Density-matrix bounds for diphosphane (H₂PPH₂) as its P–H bonds stretch, (8e, 8o)

The model geometry is C2h, with these bond lengths in Å: P1–P2 2.25; P1–H1, P1–H2, P2–H3, P2–H4 1.43. Angle: H1–P1–P2 93°. Dihedrals: H2–P1–P2–H3 −88°, H1–P1–P2–H3 180°. From there P1–H1, P1–H2, P2–H3 and P2–H4 are set to r = 1.2, 1.43, 1.7, 2.1, 2.4, 2.9 and 3.6 Å, the pieces moving rigidly. At each point H is the Coulomb Hamiltonian of 8 electrons in the 8 natural orbitals of a ¹Ag CASSCF/cc-pVDZ solution, with 13 inner orbitals (6 ag, 1 bg, 1 au, 5 bu) kept full. This finite model is defined by its integrals in double precision, and its lower bounds say nothing about the continuum.

Orbitals at 1.43 Å (C2h labels; main atomic weights):
1 (bu): mixed; P 3p 50%, H 1s 42%
2 (ag): mixed; P 3p 50%, H 1s 47%
3 (au): mixed; P 3p 51%, H 1s 47%
4 (bg): σ(P–H); H 1s 59%, P 3p 40%
5 (au): mixed; H 1s 52%, P 3p 46%
6 (bu): σ*(P–P, P–H); H 1s 54%, P 3p 29%
7 (bg): mixed; P 3p 55%, H 1s 40%
8 (ag): σ*(P–H); H 1s 45%, P 3p 38%

E(r) is H's lowest singlet eigenvalue, in millihartree (mEh) from −683.792 hartree. The correlation energy will mean its depth below the restricted Hartree–Fock solution of H that is reached from Φ, the closed-shell determinant of these orbitals with most weight in that state. How do the lower bounds hold up along this path, and do MP2 or coupled cluster fall below them?

Energy bounds are rounded outwards (lower ones down, upper ones up), and MP2, CCSD and CCSD(T) energies towards E. The bounds' gaps, and the percentages that follow, come from the printed numbers.

⟨H⟩ is linear in the one- and two-electron density matrices (the moments), so its minimum under conditions that every state obeys is a lower bound, here certified in interval arithmetic. The minimizing moments are called the optimum. With annihilators a, occupations n = a†a and their total N, ⟨B†B⟩ ≥ 0 for any linear combination B of monomials aa (D), a†a† (Q) or a†a (G). For aaa (T1) or a†aa (T2), the three-electron terms cancel in ⟨B†B + BB†⟩ ≥ 0. The moments are spin-invariant, and obey the sum rules ⟨X(N − 8)⟩ = ⟨XS_z⟩ = 0 for X = 1 or a†a.

Full CI gives the trial state Ψ (¹Ag), which is numerically exact, so the gaps below are the lower bounds' own slack.
r | natural occupations | weight of Φ | correlation energy | E ≤
1.2 Å | 1.99 1.99 1.99 1.98 0.02 0.01 0.01 0.01 | 0.97 | 45.4 | 70.718
1.43 Å | 1.98 1.98 1.98 1.97 0.03 0.02 0.02 0.02 | 0.95 | 61.3 | −61.312
1.7 Å | 1.96 1.95 1.95 1.94 0.06 0.05 0.04 0.04 | 0.90 | 90.6 | −2.607
2.1 Å | 1.89 1.88 1.83 1.83 0.17 0.17 0.12 0.11 | 0.74 | 160 | 161.471
2.4 Å | 1.80 1.79 1.65 1.65 0.35 0.35 0.20 0.20 | 0.54 | 238 | 256.047
2.9 Å | 1.73 1.73 1.13 1.13 0.87 0.86 0.27 0.27 | 0.21 | 426 | 315.09
3.6 Å | 1.76 1.76 1.01 1.01 0.99 0.99 0.24 0.24 | 0.19 | 610 | 312.860

Lower bounds, with each gap as a share of the correlation energy:
r | DQ | DQG | DQG+T1 | DQG+T1+T2
1.2 Å | 18.6 (115%) | 68.09 (5.8%) | 70.600 (0.26%) | 70.714 (0.0088%)
1.43 Å | −228.8 (273%) | −63.91 (4.2%) | −61.530 (0.36%) | −61.321 (0.015%)
1.7 Å | −590 (648%) | −6.41 (4.2%) | −3.232 (0.69%) | −2.646 (0.043%)
2.1 Å | −635 (498%) | 153.20 (5.2%) | 158.90 (1.6%) | 161.172 (0.19%)
2.4 Å | −559 (342%) | 240.40 (6.6%) | 249.19 (2.9%) | 254.861 (0.50%)
2.9 Å | −522 (197%) | 298.82 (3.8%) | 306.94 (1.9%) | 312.81 (0.54%)
3.6 Å | −494 (132%) | 306.34 (1.1%) | 309.94 (0.48%) | 311.313 (0.25%)
mean seconds | 0.04 | 0.08 | 0.2 | 1.3

Next is the DQG optimum, uncertified. An eigenvalue is the least value of a condition's mean square over B with coefficients of norm 1 (– if above −10⁻⁵). At 2.9 Å and 3.6 Å another singlet is so close that the optimum may resemble a mixture of states.
r | DQG gap | largest difference from Ψ's occupations | T1 eigenvalue | T2 eigenvalue | gap closed by T1
1.2 Å | 2.628 | 0.0014 | −0.0032 | −0.0065 | 96%
1.43 Å | 2.598 | 0.0022 | −0.0050 | −0.0091 | 92%
1.7 Å | 3.803 | 0.0046 | −0.0096 | −0.017 | 84%
2.1 Å | 8.271 | 0.016 | −0.026 | −0.043 | 69%
2.4 Å | 15.647 | 0.043 | −0.044 | −0.064 | 56%
2.9 Å | 16.27 | 0.070 | −0.058 | −0.088 | 50%
3.6 Å | 6.52 | 0.021 | −0.098 | −0.15 | 55%

At 1.43 Å, Ψ has the leading weights |22220000⟩ 0.955, |22111010⟩ 0.0048, |21211100⟩ 0.0038 (digits are occupations of that point's natural orbitals, in order). The DQG optimum violates T1, for example on orbitals 1, 2 [mixed] and 8 [σ*(P–H)]. Take B₁ = a₈↑a₁↓a₁↑ and B₂ = a₈↑a₂↓a₂↑ (braces are anticommutators).
rounded mean of | Ψ | DQG
{B₁†, B₁} = n₁↑n₁↓n₈↑ + (1−n₁↑)(1−n₁↓)(1−n₈↑) = 1 − n₁↑ − n₁↓ − n₈↑ + n₁↑n₁↓ + n₁↑n₈↑ + n₁↓n₈↑ | 0.0072 | 0.0027
{B₂†, B₂} = n₂↑n₂↓n₈↑ + (1−n₂↑)(1−n₂↓)(1−n₈↑) | 0.0072 | 0.0006
{B₁†, B₂} = [n₈↑ + (1−n₈↑)]a†₁↑a†₁↓a₂↓a₂↑ = a†₁↑a†₁↓a₂↓a₂↑ | 0.0025 | 0.0034
In the last column the cross term's size exceeds the Cauchy–Schwarz limit √(0.0027×0.0006) = 0.0013. For B = B₁ − B₂, ⟨B†B + BB†⟩ = 0.0027 + 0.0006 − 2×0.0034 = −0.0035, against 0.0094 in Ψ. Alone, this 2×2 block gains next to nothing.

That optimum also violates T2, for example on orbitals 2, 3 [mixed] and 4 [σ(P–H)]. Take B₁ = a†₄↓a₃↑a₂↑ and B₂ = a†₃↓a₄↑a₂↑.
rounded mean of | Ψ | DQG
{B₁†, B₁} = n₂↑n₃↑(1−n₄↓) + (1−n₂↑)(1−n₃↑)n₄↓ = n₄↓ + n₂↑n₃↑ − n₂↑n₄↓ − n₃↑n₄↓ | 0.0069 | 0.0054
{B₂†, B₂} = n₂↑(1−n₃↓)n₄↑ + (1−n₂↑)n₃↓(1−n₄↑) | 0.0054 | 0.0029
{B₁†, B₂} = −[n₂↑ + (1−n₂↑)]a†₃↑a†₃↓a₄↓a₄↑ = −a†₃↑a†₃↓a₄↓a₄↑ | −0.0038 | −0.0051
In the last column the cross term's size exceeds the Cauchy–Schwarz limit √(0.0054×0.0029) = 0.0040. For B = B₁ + B₂, ⟨B†B + BB†⟩ = 0.0054 + 0.0029 − 2×0.0051 = −0.0019, against 0.0047 in Ψ. Alone, this 2×2 block gains next to nothing.

At 2.9 Å, where the DQG gap is largest in mEh, Ψ has the leading weights |22220000⟩ 0.211, |22111100⟩ 0.165, |22002200⟩ 0.116. The DQG optimum violates T1, for example on orbitals 1 [π(P1–P2)], 3, 4 [σ(P–H)], 5, 6 [σ*(P–H)] and 8 [π*(P1–P2)]. Take B₁ = a₈↑a₆↑a₄↑, B₂ = a₅↑a₄↑a₃↑ and B₃ = a₈↑a₃↑a₁↑.
rounded mean of | Ψ | DQG
{B₁†, B₁} = n₄↑n₆↑n₈↑ + (1−n₄↑)(1−n₆↑)(1−n₈↑) = 1 − n₄↑ − n₆↑ − n₈↑ + n₄↑n₆↑ + n₄↑n₈↑ + n₆↑n₈↑ | 0.159 | 0.161
{B₂†, B₂} = n₃↑n₄↑n₅↑ + (1−n₃↑)(1−n₄↑)(1−n₅↑) | 0.030 | 0.014
{B₃†, B₃} = n₁↑n₃↑n₈↑ + (1−n₁↑)(1−n₃↑)(1−n₈↑) | 0.028 | 0.013
{B₁†, B₂} = −[n₄↑ + (1−n₄↑)]a†₆↑a†₈↑a₅↑a₃↑ = −a†₆↑a†₈↑a₅↑a₃↑ | 0.005 | −0.037
{B₁†, B₃} = [n₈↑ + (1−n₈↑)]a†₄↑a†₆↑a₃↑a₁↑ = a†₄↑a†₆↑a₃↑a₁↑ | 0.006 | −0.048
{B₂†, B₃} = −[n₃↑ + (1−n₃↑)]a†₄↑a†₅↑a₈↑a₁↑ = −a†₄↑a†₅↑a₈↑a₁↑ | 0.004 | −0.018
For B = B₁ + 2B₂ + 2B₃, the last column gives ⟨B†B + BB†⟩ = 0.161 + 4×0.014 + 4×0.013 − 4×0.037 − 4×0.048 − 8×0.018 = −0.215, against 0.467 in Ψ. Alone, this 3×3 block gives E ≥ 298.86, closing 0.2% of the gap.

That optimum also violates T2, for example on orbitals 1 [π(P1–P2)], 4 [σ(P–H)], 5 [σ*(P–H)] and 8 [π*(P1–P2)]. Take B₁ = a†₈↓a₈↑a₅↑ and B₂ = a†₄↓a₈↑a₁↑.
rounded mean of | Ψ | DQG
{B₁†, B₁} = n₅↑n₈↑(1−n₈↓) + (1−n₅↑)(1−n₈↑)n₈↓ = n₈↓ + n₅↑n₈↑ − n₅↑n₈↓ − n₈↑n₈↓ | 0.050 | 0.016
{B₂†, B₂} = n₁↑(1−n₄↓)n₈↑ + (1−n₁↑)n₄↓(1−n₈↑) | 0.027 | 0.002
{B₁†, B₂} = [n₈↑ + (1−n₈↑)]a†₄↓a†₅↑a₈↓a₁↑ = a†₄↓a†₅↑a₈↓a₁↑ | −0.003 | 0.020
In the last column the cross term's size exceeds the Cauchy–Schwarz limit √(0.016×0.002) = 0.006. For B = B₁ − B₂, ⟨B†B + BB†⟩ = 0.016 + 0.002 − 2×0.020 = −0.022, against 0.083 in Ψ. Alone, this 2×2 block gives E ≥ 298.84, closing 0.1% of the gap.

At 3.6 Å, Ψ has the leading weights |22111100⟩ 0.194, |22220000⟩ 0.189, |22002200⟩ 0.179. The DQG optimum violates T2, for example on orbitals 2 [π(P1–P2)], 4, 5 [nonbonding] and 7 [π*(P1–P2)]. Take B₁ = a†₇↓a₇↑a₅↑ and B₂ = a†₄↓a₇↑a₂↑.
rounded mean of | Ψ | DQG
{B₁†, B₁} = n₅↑n₇↑(1−n₇↓) + (1−n₅↑)(1−n₇↑)n₇↓ = n₇↓ + n₅↑n₇↑ − n₅↑n₇↓ − n₇↑n₇↓ | 0.029 | 0.015
{B₂†, B₂} = n₂↑(1−n₄↓)n₇↑ + (1−n₂↑)n₄↓(1−n₇↑) | 0.013 | 0.005
{B₁†, B₂} = [n₇↑ + (1−n₇↑)]a†₄↓a†₅↑a₇↓a₂↑ = a†₄↓a†₅↑a₇↓a₂↑ | 0.000 | 0.035
In the last column the cross term's size exceeds the Cauchy–Schwarz limit √(0.015×0.005) = 0.009. For B = B₁ − B₂, ⟨B†B + BB†⟩ = 0.015 + 0.005 − 2×0.035 = −0.050, against 0.042 in Ψ. Alone, this 2×2 block, the better of two tried, gives E ≥ 306.36, closing 0.3% of the gap.

MP2, CCSD (iterated from the CISD amplitudes) and CCSD(T) are floating-point values for the same H, on the restricted Hartree–Fock solution that Φ relaxes to. A value below a lower bound is marked with the first rung that shows it. A – means that the method was not run, the reference being too poor, or did not converge. A ? means that the printed bounds do not decide. Unmarked values lie above E.
r | HOMO–LUMO gap (hartree) | MP2 | CCSD | CCSD(T)
1.2 Å | 1.06 | 84.6 | 70.733 | 70.722
1.43 Å | 0.89 | −39.5 | −61.279 | −61.301
1.7 Å | 0.67 | 34.1 | −2.460 | −2.552
2.1 Å | 0.44 | 235.3 | 162.39 | 161.73
2.4 Å | 0.33 | 371.7 | 255.36 ? | 253.2 < DQG+T1+T2
2.9 Å | 0.20 | 519.9 | – | –
3.6 Å | 0.10 | 294.8 < DQG | – | –
CCSD(T) is below this H's exact energy at 2.4 Å, by at least 254.861 − 253.2 = 1.661 mEh (0.70% of the correlation energy). MP2 is below this H's exact energy at 3.6 Å, by at least 311.313 − 294.8 = 16.513 mEh (2.7% of the correlation energy).

One point's lower bound and another's upper bound enclose E(3.6 Å) − E(1.43 Å), which the trial energies put at 374.172.
conditions | at least | at most | width over that
DQG | 306.34 − (−61.312) = 367.652 | 312.860 − (−63.91) = 376.77 | 2.4%
DQG+T1 | 309.94 − (−61.312) = 371.252 | 312.860 − (−61.530) = 374.39 | 0.84%
DQG+T1+T2 | 311.313 − (−61.312) = 372.625 | 312.860 − (−61.321) = 374.181 | 0.42%
DQG proves that 1.43 Å is the lowest of these points in this orbital space, whereas DQ cannot rule out 1.7 Å, 2.1 Å, 2.4 Å, 2.9 Å or 3.6 Å.